Casimir inequalities for a spin-(1, 5/2, 1, ½) Heisenberg strip with four sites, two triangles and one square per cell

Each cell n ∈ ℤ has spins aₙ, bₙ, cₙ and dₙ of lengths 1, 5/2, 1 and ½ (ħ = 1), and

H = Σₙ [2 (aₙ·bₙ + bₙ·cₙ + aₙ·cₙ + bₙ·aₙ₊₁ + cₙ·bₙ₊₁) − aₙ·dₙ − cₙ·dₙ].

Bound the ground-state energy per cell, e, in exact rationals by adding angular momenta.

Bounds and percentage ranges are rounded outwards (lower ends down, upper ends up), but a fraction's decimal after ≈ is rounded to the nearest. The gap and percentages come from the printed bounds.

Averaged over n, let x = ⟨aₙ·bₙ + bₙ·cₙ⟩/2, y = ⟨aₙ·cₙ⟩, z = ⟨aₙ·dₙ + cₙ·dₙ⟩/2 and u = ⟨bₙ·aₙ₊₁ + cₙ·bₙ₊₁⟩/2, so that e = 4x + 2y − 2z + 4u. A block here is two groups of spins, with one coupling inside each and one between them. The pairs in a group of total length A add up to [A(A + 1) − Σs(s + 1)]/2, and groups of lengths A ≥ B have a scalar product in [−B(A + 1), AB]. A block's lowest level, averaged over its images under the lattice's symmetries, is a linear inequality on the means, and a linear program combines these.

Single bonds give x ≥ −7/2, y ≥ −2, z ≤ 1/2 and u ≥ −7/2, so e ≥ −14 − 4 − 1 − 14 = −33.

Blocks of three spins:
- With a₁ + c₁ of length 0, 1 or 2, 4 b₁·(a₁ + c₁) + 7 a₁·c₁ is at least 0 − 14 = −14, −14 − 7 = −21 or −28 + 7 = −21, so 8x + 7y ≥ −21 (the last optimum had −42).
- c₁·(b₁ + b₂) ≥ −1×(5 + 1), so x + u ≥ −6 (was −7).
- With a₁ + c₁ of length 0, 1 or 2, −4 d₁·(a₁ + c₁) + a₁·c₁ is at least 0 − 2 = −2, −2 − 1 = −3 or −4 + 1 = −3, so y − 8z ≥ −3 (was −6).
Then e = (1/4)(8x + 7y) + 2(x + u) + (1/4)(y − 8z) + 2u ≥ −21/4 − 12 − 3/4 − 7 = −25. An optimal point is x = −5/2, y = −1/7, z = 5/14, u = −7/2. Such blocks of four, five or six gain nothing in x, y, z and u alone.

Bring in the uncoupled p = ⟨cₙ·aₙ₊₁⟩, q = ⟨aₙ·aₙ₊₁ + cₙ·cₙ₊₁⟩/2 and r = ⟨cₙ·aₙ₊₂⟩, which must cancel in the end:
- With c₁ + a₂ + c₂ + a₃ of length 0, 1, 2, 3 or 4, 8 b₂·(c₁ + a₂ + c₂ + a₃) + 5 (c₁·a₂ + c₁·c₂ + c₁·a₃ + a₂·c₂ + a₂·a₃ + c₂·a₃) is at least −20, −43, −61, −70 or −70, so 16x + 5y + 16u + 10p + 10q + 5r ≥ −70.
- With c₁ + a₂ of length 0, 1 or 2, (b₁ + b₂)·(c₁ + a₂) + 3 c₁·a₂ is at least 0 − 6 = −6, −6 − 3 = −9 or −12 + 3 = −9, so 2x + 2u + 3p ≥ −9.
- With c₁ + a₃ and a₂ + c₂ of lengths (0, 0), (0, 1), (0, 2), (1, 0), (1, 1), (1, 2), (2, 0), (2, 1) or (2, 2), −3 (c₁ + a₃)·(a₂ + c₂) + c₁·a₃ + 3 a₂·c₂ is at least −8, −5, 1, −7, −7, −4, −5, −8 or −8, so 3y − 6p − 6q + r ≥ −8.
- With a₂ + a₃ of length 0, 1 or 2, −2 c₁·(a₂ + a₃) + a₂·a₃ is at least 0 − 2 = −2, −2 − 1 = −3 or −4 + 1 = −3, so −2p + q − 2r ≥ −3.
Then e = (77/520)(16x + 5y + 16u + 10p + 10q + 5r) + (36/65)(x + u) + (7/13)(2x + 2u + 3p) + (1/4)(y − 8z) + (35/104)(3y − 6p − 6q + r) + (7/13)(−2p + q − 2r) ≥ −539/52 − 216/65 − 63/13 − 3/4 − 35/13 − 21/13 = −3067/130 ≈ −23.5923. An optimal point is x = −833/260, y = 43/65, z = 119/260, u = −727/260, p = 1, q = 53/65, r = 59/65.

All two-group blocks of up to six among seven consecutive spins (ordered a₁, b₁, c₁, d₁, a₂, …), with 17 unknowns, give e ≥ −23.5770 from 7 inequalities, a separate certificate that is not printed. The uncoupled p, q and r were picked with hindsight, by trying subsets of the means in this program's certificate.

From above, take products of blocks in which two groups at full length are coupled to their least total spin. The projection theorem gives the moments, and a bond between blocks has their product. Periods of 1 and 2 cells were searched.
- Single spins, repeated every cell: point a₁, c₁, d₁ up and b₁ down. Then x = −5/2, y = 1, z = 1/2 and u = −5/2, so e ≤ −19.
- Pairs: nothing lower was found.
- Up to four spins, repeated every two cells: couple b₁ + b₂ (spin 5) with c₁ + a₂ (spin 2) to total spin 3, pointing down, so that, for example, ⟨b₁·c₁⟩ = −3, ⟨bᶻ₁⟩ = −9/4 and ⟨cᶻ₁⟩ = 3/4; point a₁, d₁, c₂, d₂ up. Then x = (−2×9/4 − 2×3)/4 = −21/8, y = 3/4, z = (2×3/8 + 2×1/2)/4 = 7/16 and u = (−2×3 − 2×9/4)/4 = −21/8, so e ≤ −163/8 = −20.375.

Numerically, weighted clusters of 8 spins certify e ≥ −23.109 (0.1 s for the best cluster tried), and a matrix-product state of bond dimension 32 certifies e ≤ −22.450 (2 s). The gap between the rational bounds −23.5770 (from all two-group blocks) and −163/8 is 3.20, about 14% of |e| ≈ 22.450. By the numerical bounds, the rational lower bound's own error is 14 to 36% of that gap.

The matrix-product state has x = −2.7996, y = 0.7789, z = 0.4500, u = −2.9774, p = 0.9900, q = 0.8424 and r = 0.8953 (uncertified). Its excess over −3067/130, which includes its own error, is the sum of each inequality's slack times its multiplier:

inequality | slack | multiplier | product
16x + 5y + 16u + 10p + 10q + 5r ≥ −70 | 4.2630 | 77/520 | 0.6313
x + u ≥ −6 | 0.2230 | 36/65 | 0.1235
2x + 2u + 3p ≥ −9 | 0.4160 | 7/13 | 0.2240
y − 8z ≥ −3 | 0.1789 | 1/4 | 0.0447
3y − 6p − 6q + r ≥ −8 | 0.2376 | 35/104 | 0.0800
−2p + q − 2r ≥ −3 | 0.0718 | 7/13 | 0.0387

These products, from the rounded means, add up to 1.1422.

With coupling J on the x, y and u bonds, e = 2Jx + Jy − 2z + 2Ju. Leaving out the uncoupled pairs, the inequalities above give:

J | optimal x, y, z, u | e ≥
0 to 1/4 | −5/2, 1, 1/2, −7/2 | −1 − 11J
1/4 to 4 | −5/2, −1/7, 5/14, −7/2 | −5/7 − (85/7)J